The hyperfine ground state of an organic triplet with 16 nuclei

A spin 1, S₁, has H = Σ A S₁·I (model values, MHz) with 4 × ¹³C (I = 1/2, A = 30), 2 × ¹⁴N (I = 1, A = 24), 2 × ¹⁴N (I = 1, A = 4), 4 × ¹H (I = 1/2, A = 3), 1 × ¹³C (I = 1/2, A = 1), 2 × ¹⁴N (I = 1, A = −12) and 1 × ¹³C (I = 1/2, A = −20). Bound the lowest energy E₀.

Bounds are rounded outwards (lower ones down, upper ones up), term by term in the sums for δ. Errors come from the printed bounds.

E₀ is at least the sum of the minima of H's parts, and for spins a ≤ b a dot product lies between −a(b+1) and ab. Nucleus by nucleus, E₀ ≥ −4×30×(1/2)×(1 + 1) − 2×24×1×(1 + 1) − 2×4×1×(1 + 1) − 4×3×(1/2)×(1 + 1) − 1×(1/2)×(1 + 1) − 2×12×1×1 − 20×1×(1/2) = −279.

Call the groups' total spins S₂ to S₈. A star of bonds has no sign problem, so by Perron–Frobenius the ground state has each at its largest size, K = 4×1/2 = 2 for S₂, 2×1 = 2 for S₃, 2×1 = 2 for S₄, 4×1/2 = 2 for S₅, 1/2 for S₆, 2×1 = 2 for S₇ and 1/2 for S₈. Lieb–Mattis gives its total spin, S = |2 + 2 + 2 + 2 + 1/2 − 2 − 1/2 − 1| = 5. The collinear state gives E₀ ≤ −1×(30×2 + 24×2 + 4×2 + 3×2 + 1×1/2 + 12×2 + 20×1/2) = −156.5, and group by group E₀ ≥ −30×1×(2 + 1) − 24×1×(2 + 1) − 4×1×(2 + 1) − 3×1×(2 + 1) − 1×(1/2)×(1 + 1) − 12×1×2 − 20×1×(1/2) = −218.

Slice the couplings into nested layers, each with one coupling to a sum of spins S(…):
  6 S₁·S₂ ≥ −6×1×(2 + 1) = −18
  20 S₁·S(2,3) ≥ −20×1×(4 + 1) = −100
  S₁·S(2,3,4) ≥ −1×1×(6 + 1) = −7
  2 S₁·S(2,3,4,5) ≥ −2×1×(8 + 1) = −18
  S₁·S(2…6) ≥ −1×1×(17/2 + 1) = −9.5
  −12 S₁·S₇ ≥ −12×1×2 = −24
  −20 S₁·S₈ ≥ −20×1×(1/2) = −10
So E₀ ≥ −186.5.

The negative couplings give at least −34, and the positive ones can be treated better. Split S₁ into 2 spins 1/2, and minimize each alone. For spin 1/2 and A > 0 the ground state has every group up and the central spin down, mixed with single flip-flops. Its energy is −ΣAK/2 − δ, where the secular equation reads δ = Σ A²K/(2ΣAK + 2δ − A). Here 2ΣAK = 245 and A²K = 30²×2 = 1800, 24²×2 = 1152, 4²×2 = 32, 3²×2 = 18, 1²×1/2 = 0.5. The right side falls with δ, so upper and lower bounds alternate, starting from half the largest A:
  δ ≤ 15 gives δ ≥ 1800/245 + 1152/251 + 32/271 + 18/272 + 0.5/274 ≥ 7.34 + 4.58 + 0.11 + 0.06 + 0.001 = 12.091
  δ ≥ 12.091 gives δ ≤ 1800/239.182 + 1152/245.182 + 32/265.182 + 18/266.182 + 0.5/268.182 ≤ 7.53 + 4.7 + 0.13 + 0.07 + 0.002 = 12.432
  δ ≤ 12.432 gives δ ≥ 1800/239.864 + 1152/245.864 + 32/265.864 + 18/266.864 + 0.5/268.864 ≥ 7.504 + 4.685 + 0.12 + 0.067 + 0.001 = 12.377
  δ ≥ 12.377 gives δ ≤ 1800/239.754 + 1152/245.754 + 32/265.754 + 18/266.754 + 0.5/268.754 ≤ 7.508 + 4.688 + 0.121 + 0.068 + 0.002 = 12.387
So E₀ ≥ −34 − 2×(245/4 + 12.387) = −181.274.

From above, couple spins of sizes a and b to c (a ⊗ b → c), step by step. In a coupled state Sᵢ acts as gᵢS(X) (projection theorem), with g = 1 at first. Joining X to Y adds the energy G times the product S(X)·S(Y), where G = Σ A gᵢgⱼ over the bonds between them:
  Align S(2,3) to 4: g = 1/2.
  Align S(5,6) to 5/2: g = 1/5 for spin 1/2 and 4/5 for spin 2.
  Align S(7,8) to 5/2: g = 1/5 for spin 1/2 and 4/5 for spin 2.
  S₁ with S(2,3), 1 ⊗ 4 → 3: product (12 − 2 − 20)/2 = −5, G = 30×(1/2) + 24×(1/2) = 27, energy −135; g scales by (2 − 5)/12 = −1/4 and 5/4.
  S(1,2,3) with S₄, 3 ⊗ 2 → 5: product (30 − 12 − 6)/2 = 6, G = 4×(−1/4) = −1, energy −6; g scales by (12 + 6)/30 = 3/5 and 2/5.
  S(1,2,3,4) with S(7,8), 5 ⊗ 5/2 → 5/2: product (8.75 − 30 − 8.75)/2 = −15, G = −12×(−3/20)×(4/5) − 20×(−3/20)×(1/5) = 2.04, energy −30.6; g scales by (30 − 15)/8.75 = 12/7 and −5/7.
  S(1,2,3,4,7,8) with S(5,6), 5/2 ⊗ 5/2 → 5: product (30 − 8.75 − 8.75)/2 = 6.25, G = 3×(−9/35)×(4/5) + 1×(−9/35)×(1/5) = −117/175, energy −117/28.
So E₀ ≤ −135 − 6 − 30.6 − 117/28 < −175.77, with S = 5.

Diagonalizing 1539 states certifies −179.77 ≤ E₀ ≤ −179.76 MHz. Measured from the upper end, and relative to the 23.26 that it gains below the collinear state, the errors are 427% for nuclei, 164% for groups, 29% for layers, 6.5% for δ and 17% for the coupled state. At total Sᶻ = 5, ⟨Sᶻ⟩ ≈ −0.725 for S₁, 1.629 for S₂, 1.670 for S₃, 1.930 for S₄, 1.953 for S₅, 0.498 for S₆, −1.571 for S₇ and −0.385 for S₈, which add up to it apart from rounding.